Driven Jaynes–Cummings model: bounds on ⟨a†a⟩

A doublet (σz = ±1, σ₊ = σ₋† = |↑⟩⟨↓|) couples to an untruncated oscillator a. In units of a's quantum,
H = a†a + σz + 1.5(aσ₊ + a†σ₋) + (σ₊ + σ₋).
Enclose ⟨a†a⟩ in the lowest of the states that H connects to |0,↓⟩ (no quanta).

Bounds are rounded outwards (lower ones down, upper ones up), and pivots are rounded down. Widths come from the printed numbers.

aσ₊ annihilates |0,↓⟩, and σ₊ and a†σ₋ alternately generate |0,↓⟩, |0,↑⟩, |1,↓⟩, |1,↑⟩, |2,↓⟩, …. In this chain d(n) = ⟨n|H|n⟩ and β(n) = ⟨n−1|H|n⟩², counting sites from 0.
|j,↓⟩: d(2j) = j − 1, β(2j) = 2.25j.
|j,↑⟩: d(2j+1) = j + 1, β(2j+1) = 1.
Thus d = −1, 1, 0, 2, 1, 3, 2, 4, … and β = 0, 1, 2.25, 1, 4.5, 1, 6.75, 1, ….

The lowest state is a trial state for H + εa†a, whose lowest level therefore obeys E(ε) ≤ E(0) + ε⟨a†a⟩. So E(0) is needed from above, and E(±ε) from below. The state ψ = (100, −84, 93, −46, 39, −13, 9, −2, 1) has Σψ² = 29597 and Σdψ² = −10000 + 7056 + 4232 + 1521 + 507 + 162 + 16 + 3 = 3497, and the links subtract 2(8400√1 + 7812√2.25 + 4278√1 + 1794√4.5 + 507√1 + 117√6.75 + 18√1 + 2√9) ≥ 58073.2, so ⟨H⟩ ≤ (3497 − 58073.2)/29597 ≤ −1.8439. Its own value of a†a, (8649 + 2116 + 3042 + 338 + 243 + 12 + 4)/29597 ≈ 0.487, is no bound.

For ε = 0.05, d(2j) = 1.05j − 1 and d(2j+1) = 1.05j + 1. For any weight q > 0, a link can lower the energy by at most qψ(n)² + (β/q)ψ(n−1)², by a completed square. So H ≥ diag R, with R(n) = d(n) − q(n) − β(n+1)/q(n+1) and q(0) = 0. The weights q(2j) = 0.75j and q(2j+1) = 1.6 give
R(2j) = 1.05j − 1 − 0.75j − 0.625 = 0.3j − 1.625,
R(2j+1) = 1.05j + 1 − 1.6 − 3 = 1.05j − 3.6.
Beyond site 8, R(n) ≥ R(10) = −0.125 ≥ x = −1.8211, so there the pivots of H − x, eliminated inwards by p(n) = d(n) − x − β(n+1)/p(n+1), are at least q(n). From q(9) = 1.6, rounding down:
p(8): 5.0211 − 1/1.6 → 4.3961
p(7): 5.9711 − 9/4.3961 → 3.9238
p(6): 3.9711 − 1/3.9238 → 3.7162
p(5): 4.9211 − 6.75/3.7162 → 3.1047
p(4): 2.9211 − 1/3.1047 → 2.599
p(3): 3.8711 − 4.5/2.599 → 2.1396
p(2): 1.8711 − 1/2.1396 → 1.4037
p(1): 2.8211 − 2.25/1.4037 → 1.2181
p(0): 0.8211 − 1/1.2181 → 0.0001
All are positive, so E(0.05) ≥ −1.8211.

For ε = −0.05, d(2j) = 0.95j − 1 and d(2j+1) = 0.95j + 1. The same q gives R(2j) = 0.2j − 1.625 and R(2j+1) = 0.95j − 3.6. Beyond site 8, R(n) ≥ R(10) = −0.625 ≥ x = −1.8699, and from q(9) = 1.6:
p(8): 4.6699 − 1/1.6 → 4.0449
p(7): 5.7199 − 9/4.0449 → 3.4948
p(6): 3.7199 − 1/3.4948 → 3.4337
p(5): 4.7699 − 6.75/3.4337 → 2.804
p(4): 2.7699 − 1/2.804 → 2.4132
p(3): 3.8199 − 4.5/2.4132 → 1.9551
p(2): 1.8199 − 1/1.9551 → 1.3084
p(1): 2.8699 − 2.25/1.3084 → 1.1502
p(0): 0.8699 − 1/1.1502 → 0.0004
So E(−0.05) ≥ −1.8699.

Hence ⟨a†a⟩ ≥ (−1.8211 + 1.8439)/0.05 = 0.456 and ⟨a†a⟩ ≤ (−1.8439 + 1.8699)/0.05 = 0.52. With more digits in the energies, and ⟨a†a⟩ ≈ 0.485 as the scale:
last site kept | ε | lower | upper | width/⟨a†a⟩
4 | ±0.1 | 0.16 | 0.92 | 1.6
4 | ±0.01 | −2.66 | 3.74 | 13
4 | ±0.001 | −31.4 | 32.5 | 132
8 | ±0.1 | 0.43 | 0.55 | 0.25
8 | ±0.01 | 0.475 | 0.497 | 0.045
8 | ±0.001 | 0.42 | 0.55 | 0.27
13 | ±0.1 | 0.43 | 0.55 | 0.25
13 | ±0.01 | 0.480 | 0.491 | 0.023
13 | ±0.001 | 0.4849 | 0.4860 | 0.0023

The curvature −E″(0) ≈ 1.0 adds about 1.0|ε| to the width at small ε, while errors in the energies are divided by |ε|. From the row with last site 13 and ε = ±0.001, 0.4849 ≤ ⟨a†a⟩ ≤ 0.4860.